A waveguide of width 3 with three bulges

x | 0 | 4 | 5 | 8 | 10 | 16 | 22 | 24 | 25 | 27 | 30 | 32
ceiling | 3 | 6 | 6 | 3 | 4 | 5 | 3 | 3 | 6 | 5 | 5 | 3
floor | 0 | 0 | 0 | 0 | 0 | 0 | 0 | 0 | 0 | 0 | 0 | 0

Two hard walls run straight between these heights, and level beyond them. Bound the eigenvalues λₙ of −∇² below the continuum.

Bounds are rounded outwards (lower ones down, upper ones up), and all levels with the potential V are rounded down. Gaps and percentages come from the printed numbers.

The continuum's edge is π²/9 = 1.096623. A cross-section of width w costs at least V = π²/w², so the lowest level of −f″ + Vf is a lower bound. Trial states f(x) times the local transverse ground state instead see W = V + (π²(a² + ab + b²)/3 + (a − b)²/4)/w², where a and b are the floor's and ceiling's slopes. So every level of −f″ + Wf is an upper bound (Born–Huang).

x | w | a, b | Ww²
0 to 4 | 3 to 6 | 0, 3/4 | 19π²/16 + 9/64 = 11.86
4 to 5 | 6 | 0, 0 | π² = 9.870
5 to 8 | 6 to 3 | 0, −1 | 4π²/3 + 1/4 = 13.41
8 to 10 | 3 to 4 | 0, 1/2 | 13π²/12 + 1/16 = 10.75
10 to 16 | 4 to 5 | 0, 1/6 | 109π²/108 + 1/144 = 9.968
16 to 22 | 5 to 3 | 0, −1/3 | 28π²/27 + 1/36 = 10.26
22 to 24 | 3 | 0, 0 | π² = 9.870
24 to 25 | 3 to 6 | 0, 3 | 4π² + 9/4 = 41.73
25 to 27 | 6 to 5 | 0, −1/2 | 13π²/12 + 1/16 = 10.75
27 to 30 | 5 | 0, 0 | π² = 9.870
30 to 32 | 5 to 3 | 0, −1 | 4π²/3 + 1/4 = 13.41

At the energy edge − κ², the solution that decays on the left starts with f′/f = κ. By Sturm, a level lies lower exactly if f has a node or ends with f′/f < −κ. In unit steps, integrate with each step's least V at κ = 0.82, and with its largest W at κ = 0.72. The integration carries unrounded values.

to x | w there | least V | f′/f | largest W | f′/f
1 | 15/4 | 0.702 | 0.613 | 1.318 | 0.833
2 | 9/2 | 0.487 | 0.422 | 0.843 | 0.610
3 | 21/4 | 0.358 | 0.247 | 0.586 | 0.384
4 | 6 | 0.274 | 0.071 | 0.430 | 0.163
5 | 6 | 0.274 | −0.081 | 0.274 | −0.150
6 | 5 | 0.274 | −0.261 | 0.536 | −0.226
7 | 4 | 0.395 | −0.396 | 0.838 | 0.017
8 | 3 | 0.617 | −0.342 | 1.490 | 0.716
9 | 7/2 | 0.806 | −0.003 | 1.195 | 0.770
10 | 4 | 0.617 | 0.178 | 0.878 | 0.613
11 | 25/6 | 0.568 | 0.270 | 0.623 | 0.410
12 | 13/3 | 0.526 | 0.292 | 0.574 | 0.288
13 | 9/2 | 0.487 | 0.275 | 0.531 | 0.185
14 | 14/3 | 0.453 | 0.239 | 0.492 | 0.081
15 | 29/6 | 0.422 | 0.191 | 0.458 | −0.041
16 | 5 | 0.395 | 0.135 | 0.427 | −0.210
17 | 14/3 | 0.395 | 0.093 | 0.471 | −0.410
18 | 13/3 | 0.453 | 0.111 | 0.547 | −0.753
19 | 4 | 0.526 | 0.189 | 0.641 | −2.638
20 | 11/3 | 0.617 | 0.314 | 0.763 | node
21 | 10/3 | 0.734 | 0.463 | 0.924 | –
22 | 3 | 0.888 | 0.618 | 1.140 | –
23 | 3 | 1.097 | 0.776 | 1.097 | –
24 | 3 | 1.097 | 0.811 | 1.097 | –
25 | 6 | 0.274 | 0.352 | 4.636 | –
26 | 11/2 | 0.274 | 0.142 | 0.356 | –
27 | 5 | 0.326 | 0.035 | 0.430 | –
28 | 5 | 0.395 | 0.005 | 0.395 | –
29 | 5 | 0.395 | −0.024 | 0.395 | –
30 | 5 | 0.395 | −0.055 | 0.395 | –
31 | 4 | 0.395 | −0.090 | 0.838 | –
32 | 3 | 0.617 | 0.099 | 1.490 | –

The first ends above −0.82 with no node, so no level is below 0.4242. The second has a node, so λ₁ ≤ 0.5783. These and finer steps give these levels, where with V only the first is a bound:

step | levels with V | with W
1 | 0.4303, 0.4565, 0.5041, 0.6831, 0.7279, 0.7892, 0.9344, 1.0782 | 0.5628, 0.6057, 0.6345, 0.7988, 1.0426
1/4 | 0.4647, 0.4803, 0.5204, 0.7190, 0.7771, 0.8493, 0.9719 | 0.5419, 0.5683, 0.5733, 0.7652, 0.9838, 1.0211, 1.0610
1/32 | 0.4763, 0.4888, 0.5256, 0.7292, 0.7956, 0.8694, 0.9838 | 0.5361, 0.5588, 0.5593, 0.7559, 0.9642, 0.9935, 1.0422

Cutting off a lead 1.5 widths down with a Robin wall of coefficient κ leaves a tail that costs at least its threshold minus κ². So λₙ is at least the smaller of that and the cut region's n-th level, which finite elements bound by Lehmann–Goerisch. The same functions, with tails that decay at the rate κ, give upper bounds. Binding is the edge minus the upper bound.

n | κ | lower | upper | binding/edge | gap/binding
1 | 0.7532 | 0.529180 | 0.529181 | 51.7% | 0.00018%
2 | 0.7508 | 0.532670 | 0.532676 | 51.4% | 0.0011%
3 | 0.7473 | 0.537916 | 0.537917 | 50.9% | 0.00018%
4 | 0.5894 | 0.749082 | 0.749084 | 31.7% | 0.00058%
5 | 0.4401 | 0.902765 | 0.902823 | 17.7% | 0.030%
6 | 0.3996 | 0.936845 | 0.936861 | 14.6% | 0.010%
7 | 0.2877 | 1.01377 | 1.01378 | 7.55% | 0.012%

Neumann cuts at x = 0 and 32 leave level 8 at or above 1.174, so exactly seven levels lie below the edge. Of the binding energies of the first seven, in steps of 1/32, V gives 109%, 108%, 102%, 106%, 155%, 142% and 136%, and W gives 99%, 95%, 96%, 98%, 68%, 65% and 66%.